Branching on symmetry in a 2-RDM bound: 7 electrons in 7 orbitals of the propargyl radical

The propargyl radical (C₃H₃, SMILES C#C[CH2], with its heavy atoms numbered from the left). It lies in the yz plane. Bond lengths in Å: C1–C2 1.22; C1–H4 1.05. We keep 7 electrons in 7 localized ROHF/def2-SVP orbitals of the doublet, and freeze the other 14. Filled in the mean field: 1 = σ(C1–H4), 2 = πx(C1–C2), 3 = πy(C1–C2). Half filled: 4 = px(C1) − px(C3). Empty: 5 = πy*(C1–C2), 6 = πx*(C1–C2), 7 = σ*(C1–H4).

H = Σ h_pq E_pq + ½ Σ (pq|rs)(E_pq E_rs − δ_qr E_ps), where E_pq = a_p†a_q + b_p†b_q, and a and b annihilate up and down electrons. Our bounds are for this finite model, defined by these rounded integrals, with h_pq = h_qp, (pq|rs) = (qp|rs) = (rs|pq) and all others zero. Repulsion integrals under 6 were replaced by their mean field. All energies are in millihartree.
h11 = −3076, h22 = −2651, h33 = −2717, h44 = −1920, h55 = −2425, h66 = −2294, h77 = −2077, h17 = −327, h24 = −257, h26 = −39, h35 = −147, h46 = −328
(11|11) = 712, (11|22) = 340, (11|33) = 376, (11|44) = 224, (11|55) = 405, (11|66) = 375, (11|77) = 666, (22|22) = 443, (22|33) = 419, (22|44) = 317, (22|55) = 434, (22|66) = 454, (22|77) = 331, (33|33) = 475, (33|44) = 283, (33|55) = 484, (33|66) = 432, (33|77) = 366, (44|44) = 441, (44|55) = 302, (44|66) = 337, (44|77) = 218, (55|55) = 522, (55|66) = 464, (55|77) = 392, (66|66) = 490, (66|77) = 363, (77|77) = 683
(12|12) = 15, (13|13) = 20, (14|14) = 9, (15|15) = 33, (16|16) = 28, (17|17) = 155, (23|23) = 18, (24|24) = 68, (25|25) = 13, (26|26) = 109, (27|27) = 10, (35|35) = 135, (36|36) = 12, (37|37) = 13, (46|46) = 67, (56|56) = 19, (57|57) = 22, (67|67) = 19
(11|17) = 19, (11|24) = 94, (11|26) = 89, (11|35) = 122, (11|46) = 99, (22|17) = 70, (22|24) = 40, (22|26) = −40, (22|35) = −21, (22|46) = 38, (33|17) = 80, (33|24) = 55, (33|26) = −21, (33|46) = 51, (44|17) = 36, (44|24) = −65, (44|26) = −6, (44|35) = −31, (44|46) = −68, (55|17) = 90, (55|24) = 48, (55|26) = −29, (55|35) = −12, (55|46) = 51, (66|17) = 81, (66|24) = 36, (66|26) = −41, (66|35) = −22, (66|46) = 38, (77|17) = −12, (77|24) = 91, (77|26) = 85, (77|35) = 118, (77|46) = 95
(12|14) = 12, (12|16) = 19, (12|27) = 10, (12|47) = 8, (12|67) = 14, (13|15) = 24, (13|37) = 14, (13|57) = 18, (14|16) = 16, (14|27) = 8, (14|47) = 6, (14|67) = 11, (15|37) = 17, (15|57) = 24, (16|27) = 14, (16|47) = 11, (16|67) = 20, (17|24) = 26, (17|26) = 25, (17|35) = 35, (17|46) = 27, (23|34) = 6, (23|56) = 16, (24|26) = 32, (24|35) = 46, (24|46) = 61, (25|36) = 12, (26|35) = 93, (26|46) = 28, (27|47) = 7, (27|67) = 13, (35|46) = 43, (37|57) = 16, (47|67) = 10

We want a narrow window on the energy E of the lowest doublet. Does symmetry help more than further positivity conditions? The variational 2-RDM (two-electron reduced density matrix) lower bound, or bootstrap, is a semidefinite program. Its unknowns are the one- and two-body moments (expectation values), and it minimizes ⟨H⟩ under conditions that the true state meets. The moments that it finds, the minimizer, need not be those of any state. They can be taken real, and averaged over spin rotations and the changes of orbitals' signs that leave H unchanged. For an open shell, averaging over rotations makes the program smaller but the bound weaker. We start with the sum rules ⟨N⟩ = 7, ⟨E_pq N⟩ = 7⟨E_pq⟩ and ⟨S²⟩ = ¾, and with ⟨O†O⟩ ≥ 0 for every O that removes two electrons (the P condition), adds two (Q) or moves one (G). Our plan from the start is to branch on a symmetry. In the first step we compare that with some cheap conditions, and then we set a target for the gap. At each later step we try further conditions, going on to larger ones, up to a limit, if none gains much. We shortlist them by their results, and from that list keep the cheapest that meets the target, or else the cheapest that gains at least half as much as the best.

For orbital 1, say, α1 = a1†a1, β1 = b1†b1, α1′ = 1 − α1, n1 = E11, m1 = 2 − n1, S1 is its spin, and z1, s1 and d1 project on zero, single and double occupation. A configuration lists the number of electrons in each orbital. The upper bound comes from a trial state, here the lowest doublet eigenvector, at −11258.796. Its main configurations, with their weights rounded down, are 2221000 92.2%, 2121010 2.0%, 2201200 1.5%, 2111110 1.3%, 2021020 0.94%, 0221002 0.58%. Numbers are computed in floating point unless they are called proved. Proved bounds are rounded outwards. Unproved energies and gains can be off by 1 in their last digit, as we round them so that they add up. Working uses the printed numbers, an expectation value given without working uses the unrounded moments, and a 0 may be a small number rounded.

Step 1. P, Q and G give −11273.700, which leaves a gap of 14.904. We show a few of the moments, rounded, in units of 10⁻⁴. We mostly pick ones that differ a lot from the trial state's, or that a test below depends on.
moment | meaning | trial state | minimizer
d6 | πx*(C1–C2) doubly occupied | 110 | 269
m2n6 | holes in πx(C1–C2) times electrons in πx*(C1–C2) | 789 | 1172
S3·S4 | spin correlation of πy(C1–C2) and orbital 4 | −2 | 130
S4·S5 | spin correlation of orbital 4 and πy*(C1–C2) | −1 | 121
S4·S6 | spin correlation of orbital 4 and πx*(C1–C2) | −108 | −240
E62 | an electron from πx(C1–C2) to πx*(C1–C2) | −7 | −44
E62E53 | electrons from πx(C1–C2) to πx*(C1–C2) and from πy(C1–C2) to πy*(C1–C2) | −2217 | −2736
Against the trial state, the minimizer changes the terms of H that move no electrons by +18.07. Among the others, it saves most on moving two electrons from πx(C1–C2) and πy(C1–C2) to πy*(C1–C2) and πx*(C1–C2) (−10.01), then an electron from πx(C1–C2) to πx*(C1–C2) (−7.30), then a pair from πx(C1–C2) to πx*(C1–C2) (−4.41).

To find the numbered tests, we scan thousands of simple inequalities at the minimizer, and pick a few that it breaks, favouring short ones with a large estimated gain.

(1) X = α4 + α6 − α2′ takes integer values, so X(X − 1) ≥ 0.
⟨½X(X − 1)⟩ = ⟨α2′ − α2′α4 − α2′α6 + α4α6⟩ = 381 − 265 − 306 + 74 = −116, which is impossible. The trial state gives 9.2.

Erdahl's T1 condition is ⟨O†O + OO†⟩ ≥ 0 for any sum O of products of three annihilators. The three-body terms cancel. T2 is like T1, but for products of a creator followed by two annihilators. Braces limit O to some orbitals. Three sets in braces give the orbitals for each of O's three factors. Doublet or quartet limits O to that spin. We can ask that a few orbitals have a positive reduced density matrix, with only the electron numbers and spins that the other orbitals can complete. Its higher moments are new unknowns, shared with any other condition on those orbitals.
A condition's cost is its number of Lagrange multipliers: one for an equation or inequality, and r(r + 1)/2 for each spin block with r rows, which makes 3724 for P, Q and G. Its least eigenvalue is that of its matrix at the current minimizer, in the moments' units, with a row for each distinct product of operators. Its gain is the rise in the bound when we add it and solve again. A density matrix has a row for each allowed state. Higher moments are chosen to make the least eigenvalue as large as possible, even where kept conditions share them.
To search for good orbitals for a type of condition, we estimate the gains of many choices, solve with up to three of the most promising, and list the best. Other candidates may just take the orbitals of a numbered test. In all we solve with 9 conditions, and list 5.
condition | cost | least eigenvalue | gain
T2 on {4,6} | 39 | −110 | 0.449
density matrix of {2,4,6} | 105 | −13 | 4.459
quartet T2 on {2,4,6}†{2,4,5,6}{3,4,5,6} | 465 | −202 | 3.441
T1 on {2,4,6}{2,5,6}{2,3,5,6} | 551 | −172 | 6.018
T2 on {2,3,5,6}†{2,6}{2,4,6} | 606 | −196 | 4.521

Now consider symmetry. Every term of H changes the number of electrons in {3,5}, {1,7} or {2,4,6} by an even amount, so an eigenstate can be taken to have a definite parity there, which is that of the number of singly occupied orbitals.
{3,5} is even in the trial state, which requires −s3 + s5 = 0. The minimizer has ⟨−s3 + s5⟩ = −245 + 222 = −23, which shows that it mixes in the other parity.
{1,7} is even in the trial state, which requires s1 − s7 = 0. The minimizer has ⟨s1 − s7⟩ = 6 − 14 = −8, which shows that it mixes in the other parity.
{2,4,6} is odd in the trial state, which requires four inequalities. The minimizer does worst on 1 − s2 − s4 + s6 ≥ 0, with ⟨1 − s2 − s4 + s6⟩ = 10000 − 260 − 9842 + 119 = 17, which passes this test.

We can add the density matrix of such a set with both parities, or branch: solve once with only its even states and once with only its odd ones, and take the lower of the two bounds.
orbitals | both parities | even | odd | gain
{3,5} | −11273.693 | −11273.690 | −11103.339 | 0.010
{1,7} | −11273.683 | −11273.630 | −10796.844 | 0.070
{2,4,6} | −11269.241 | −11118.811 | −11269.224 | 4.476
As planned, we branch. Going by the table, we pick {2,4,6}, which gains less than the best of the conditions above, even though we put a low cap on their cost. The density matrix with both parities already gives 4.459 of that gain. Adding all of T1 instead would gain 11.181 at a cost of 6958. The even branch is already above the trial state, so only the odd one needs more work, and its gap is 10.428. We set a target of 1.5. From now on, a density matrix keeps only the states that can occur in that branch.

Step 2.
moment | meaning | trial state | minimizer
d5 | πy*(C1–C2) doubly occupied | 176 | 220
m3n5 | holes in πy(C1–C2) times electrons in πy*(C1–C2) | 881 | 1040
S4·S5 | spin correlation of orbital 4 and πy*(C1–C2) | −1 | 88
S4·S7 | spin correlation of orbital 4 and σ*(C1–H4) | −1 | −56
E52E63 | electrons from πx(C1–C2) to πy*(C1–C2) and from πy(C1–C2) to πx*(C1–C2) | 475 | −62

The negative eigenvalues of the whole T1 matrix, over spin orbitals, add up to −2523 in those units, with most weight on products of the orbitals 345 (8%), 235 (8%), 147 (6%) and 167 (6%). Those of T2 add up to −10204, led by 6†35 (4%), 5†35 (3%), 2†17 (2%) and 4†35 (2%).

(2) W = S3·S5 − S4·S5 vanishes unless πy*(C1–C2) has an unpaired electron. If only orbital 3 has one too, W ≥ −¾, and if only 4 has, W ≥ −¼. If both have, W is 0 in the quartet and ±½√3 in the doublets. So, rounding down, W ≥ −⅞ s5.
⟨⅞ s5 + S3·S5 − S4·S5⟩ = ⅞(182) + (−136) − 88 ≈ −65, which is impossible. The trial state gives 51.

(3) X = α3′ + α4 − α5 takes integer values, so X(X − 1) ≥ 0.
⟨½X(X − 1)⟩ = ⟨α5 + α3′α4 − α3′α5 − α4α5⟩ = 312 + 154 − 305 − 204 = −43, which is impossible. The trial state gives 12.4. Mixing in 43/55.4 ≈ 78% of the trial state would repair it, so alone it can close at most that much of the gap.

We solve with 12 conditions, and list 9.
condition | cost | least eigenvalue | gain
(3) alone | 1 | – | 0.111
density matrix of {3,4,5} | 105 | −8.9 | 0.214
T2 on {1,3}†{1,3}{5,7} | 172 | −25 | 0.873
(2) for every choice of orbitals | 210 | – | 0.152
quartet T2 on {1,3,5,7} | 300 | −26 | 1.192
density matrices of {2,3,5}, {3,4,5} and {3,5,6} | 315 | −8.9 | 0.919
T1 on {3,5}{2,3,4}{4,5,6} | 396 | −97 | 1.726
doublet T1 on {3,5}{2,3,4,6}{2,4,5,6} | 528 | −101 | 2.075
T1 on {2,4,6}{2,5,6}{2,3,5,6} | 551 | −99 | 1.948
We keep quartet T2 on {1,3,5,7}, and the gap falls to 9.236.

Step 3.
moment | meaning | trial state | minimizer
z1 | σ(C1–H4) empty | 69 | 94
S1·S5 | spin correlation of σ(C1–H4) and πy*(C1–C2) | 1 | 13
S3·S4 | spin correlation of πy(C1–C2) and orbital 4 | −2 | 61
S4·S5 | spin correlation of orbital 4 and πy*(C1–C2) | −1 | 92
E52E63 | electrons from πx(C1–C2) to πy*(C1–C2) and from πy(C1–C2) to πx*(C1–C2) | 475 | −194

The negative eigenvalues of T1 add up to −2569, led by 345 (9%), 245 (8%), 346 (7%) and 235 (7%). Those of T2 add up to −10327, led by 6†35 (3%), 5†35 (3%), 4†35 (3%) and 4†25 (2%).

(4) W = S1·S2 − 3 S1·S5 vanishes unless σ(C1–H4) has an unpaired electron. If only orbital 2 has one too, W ≥ −¾, and if only 5 has, W ≥ −¾. If both have, W is −½ in the quartet and ½ ± ½√13 in the doublets. So, rounding down, W ≥ −(11/8) s1.
⟨(11/8) s1 + S1·S2 − 3 S1·S5⟩ = (11/8)(21) + (−39) − 3(13) ≈ −49, which is impossible. The trial state gives 34.

(5) The spin of πy*(C1–C2) can couple to σ(C1–H4) only while that holds one electron, and S1·S5 is −¾ in a singlet and ¼ in a triplet. So S1·S5 ≤ ¼ s1.
⟨¼ s1 − S1·S5⟩ = ¼(21) − 13 = −7.75, which is impossible. The trial state gives 7.3. So alone it can close at most 7.75/15.05 ≈ 51% of the gap.

We solve with 24 conditions, and list 12. From a long list like this one we also drop some at random, but never the best of all.
condition | cost | least eigenvalue | gain
(5) alone | 1 | – | 0.057
(5) for every choice of orbitals | 42 | – | 0.088
density matrix of {1,2,5} | 105 | −2.0 | 0.078
quartet T2 on {2,4,5,6}†{5}{2,3,4,6} | 136 | −45 | 0.599
(4) for every choice of orbitals | 210 | – | 0.091
density matrices of {1,2,7}, {1,5,7} and {3,5,6} | 315 | −3.9 | 1.414
density matrices of {1,2,7}, {1,3,7}, {1,5,7} and {3,5,6} | 420 | −3.9 | 1.474
doublet T1 on {3,5}{2,3,5,6}{2,4,5,6} | 465 | −115 | 1.842
doublet T1 on {3,5}{2,3,4,6}{2,4,5,6} | 528 | −116 | 1.955
T1 on {3,5}{2,3,4,6}{2,4,5,6} | 573 | −116 | 1.992
T2 on {2,4,5,6}†{3,5}{3,5,6} | 606 | −121 | 0.960
T1 on {2,3,4,5,6} | 875 | −123 | 2.118
We keep the density matrices of {1,2,7}, {1,5,7} and {3,5,6}, and the gap falls to 7.822.

Step 4.
moment | meaning | trial state | minimizer
d7 | σ*(C1–H4) doubly occupied | 64 | 86
S4·S5 | spin correlation of orbital 4 and πy*(C1–C2) | −1 | 110
S4·S7 | spin correlation of orbital 4 and σ*(C1–H4) | −1 | −99
E52E63 | electrons from πx(C1–C2) to πy*(C1–C2) and from πy(C1–C2) to πx*(C1–C2) | 475 | −28
E71E64 | electrons from σ(C1–H4) to σ*(C1–H4) and from orbital 4 to πx*(C1–C2) | −197 | −468
Against the trial state, the minimizer changes the terms of H that move no electrons by +11.33. Among the others, it saves most on moving two electrons from πx(C1–C2) and πy(C1–C2) to πy*(C1–C2) and πx*(C1–C2) (−4.84), then two electrons from σ(C1–H4) and orbital 4 to πx*(C1–C2) and σ*(C1–H4) (−1.95), then an electron from πx(C1–C2) to πx*(C1–C2) (−1.91).

The negative eigenvalues of T1 add up to −2070, led by 345 (11%), 147 (9%), 246 (8%) and 245 (7%). Those of T2 add up to −7962, led by 4†35 (3%), 7†47 (3%), 5†35 (3%) and 5†45 (3%).

(6) The spin of σ*(C1–H4) can't pair fully with orbital 4 and πx*(C1–C2) at once. They have spin j ≤ 1, and its product with a spin ½ is at least −(j + 1)/2. So S7·(S4 + S6) ≥ −s7.
⟨s7 + S4·S7 + S6·S7⟩ = 29 + (−99) + (−25) = −95, which is impossible. The trial state gives 22.8. So alone it can close at most 95/117.8 ≈ 81% of the gap.

T2′ extends T2 by letting each of its two squares add its own single annihilators, on any of the same orbitals, to O.
We solve with 25 conditions, and list 12.
condition | cost | least eigenvalue | gain
(6) alone | 1 | – | 0.034
T1 on {2,5,6}{3,4,5}{2,3,4,6} | 721 | −124 | 1.350
doublet T1 on {2,3,4,5,6} | 820 | −124 | 1.412
T1 on {2,3,4,5,6} | 875 | −124 | 1.441
quartet T2 on {1,2,3,4,6}†{1,3,5,7}{3,5,6,7} | 1275 | −29 | 0.754
T2 on {3,5,6}†{2,3,4}{4,5,6} | 1626 | −120 | 1.025
density matrices of {2,3,5,6} and {3,4,5,6} | 1858 | −3.0 | 1.738
T1 on {1,2,3,4,5,6} | 2695 | −124 | 1.860
quartet T2 on {1,3,4,5,6,7} | 4095 | −63 | 0.903
quartet T2 on {1,2,3,4,5,6,7}†{1,3,5,6,7}{2,3,5,6,7} | 5565 | −44 | 2.007
all of T1 | 6958 | −124 | 4.264
T2′ on {2,3,4,5,6}†{3,5,6}{2,3,4,5,6} | 7705 | −160 | 1.870
We keep all of T1, and the gap falls to 3.558.

Step 5.
moment | meaning | trial state | minimizer
m3 | holes in πy(C1–C2) | 542 | 595
n5 | electrons in πy*(C1–C2) | 547 | 595
S3·S5 | spin correlation of πy(C1–C2) and πy*(C1–C2) | −121 | −145
E62E53 | electrons from πx(C1–C2) to πx*(C1–C2) and from πy(C1–C2) to πy*(C1–C2) | −2217 | −2462
E71E64 | electrons from σ(C1–H4) to σ*(C1–H4) and from orbital 4 to πx*(C1–C2) | −197 | −341

The negative eigenvalues of T2 add up to −379, led by 1†17 (13%), 7†17 (11%), 5†35 (6%) and 1†16 (4%).

We solve with 5 conditions, and list 4.
condition | cost | least eigenvalue | gain
density matrix of {1,3,5,7} | 483 | −0.25 | 0.145
density matrices of {1,2,6,7} and {1,3,5,7} | 1412 | −0.25 | 0.266
quartet T2 on {1,2,3,4,6}†{1,3,4,5,6,7}{2,3,4,5,6,7} | 5565 | −8.9 | 0.177
quartet T2 | 10878 | −9.3 | 0.218
We keep the density matrix of {1,3,5,7}, and the gap falls to 3.413.

Step 6.
moment | meaning | trial state | minimizer
m3 | holes in πy(C1–C2) | 542 | 590
S2·S6 | spin correlation of πx(C1–C2) and πx*(C1–C2) | −37 | −53
S3·S5 | spin correlation of πy(C1–C2) and πy*(C1–C2) | −121 | −145
E62E53 | electrons from πx(C1–C2) to πx*(C1–C2) and from πy(C1–C2) to πy*(C1–C2) | −2217 | −2458
E71E64 | electrons from σ(C1–H4) to σ*(C1–H4) and from orbital 4 to πx*(C1–C2) | −197 | −347

The negative eigenvalues of T2 add up to −316, led by 1†17 (11%), 7†17 (8%), 5†35 (7%) and 6†17 (5%).

condition | cost | least eigenvalue | gain
density matrices of {1,2,6,7} and {2,3,4,5} | 1858 | −0.14 | 0.124
quartet T2 on {1,2,3,4,5,6}†{1,3,4,5,6,7}{2,3,4,5,6,7} | 8001 | −5.9 | 0.114
T2 on {1,2,3,4,5,6}†{1,2,4,5,6,7}{1,2,3,4,5,6,7} | 49617 | −21 | 0.821
We keep T2 on {1,2,3,4,5,6}†{1,2,4,5,6,7}{1,2,3,4,5,6,7}, and the gap falls to 2.592.

We stop here, as the conditions have grown too costly.

The bound falls short of the target. Without branching, the same additions and the density matrix of {2,4,6} with both parities would leave 2.639. For comparison, the odd branch would leave 3.560 with all of T1 at a cost of 6958, or 0.749 with all of T2′ at a cost of 74781.

For the member of the multiplet with Sz = S, which S₊ annihilates, instead of the average over rotations, P, Q and G alone would cost 10675 and leave an energy gap of 7.510.

For the conditions that we kept, the Lagrange multipliers write H as a constant plus terms with nonnegative expectation values (a sum-of-squares certificate, too long to print). Rounding them and the trial state, checking in exact arithmetic and rounding the result outwards proves that the even branch is at least −11118.811, and that −11261.388 ≤ E ≤ −11258.795.
Evaluating the certificate in the trial state shows where the remaining gap is, rounded so as to add up: 0.097 in P, 0.059 in Q, 1.100 in G, 0.096 in the density matrix of {2,4,6}, 0.005 in the density matrices of {1,2,7}, {1,5,7} and {3,5,6}, 0.395 in all of T1, 0.085 in the density matrix of {1,3,5,7} and 0.755 in T2 on {1,2,3,4,5,6}†{1,2,4,5,6,7}{1,2,3,4,5,6,7}. The other condition has under 0.001.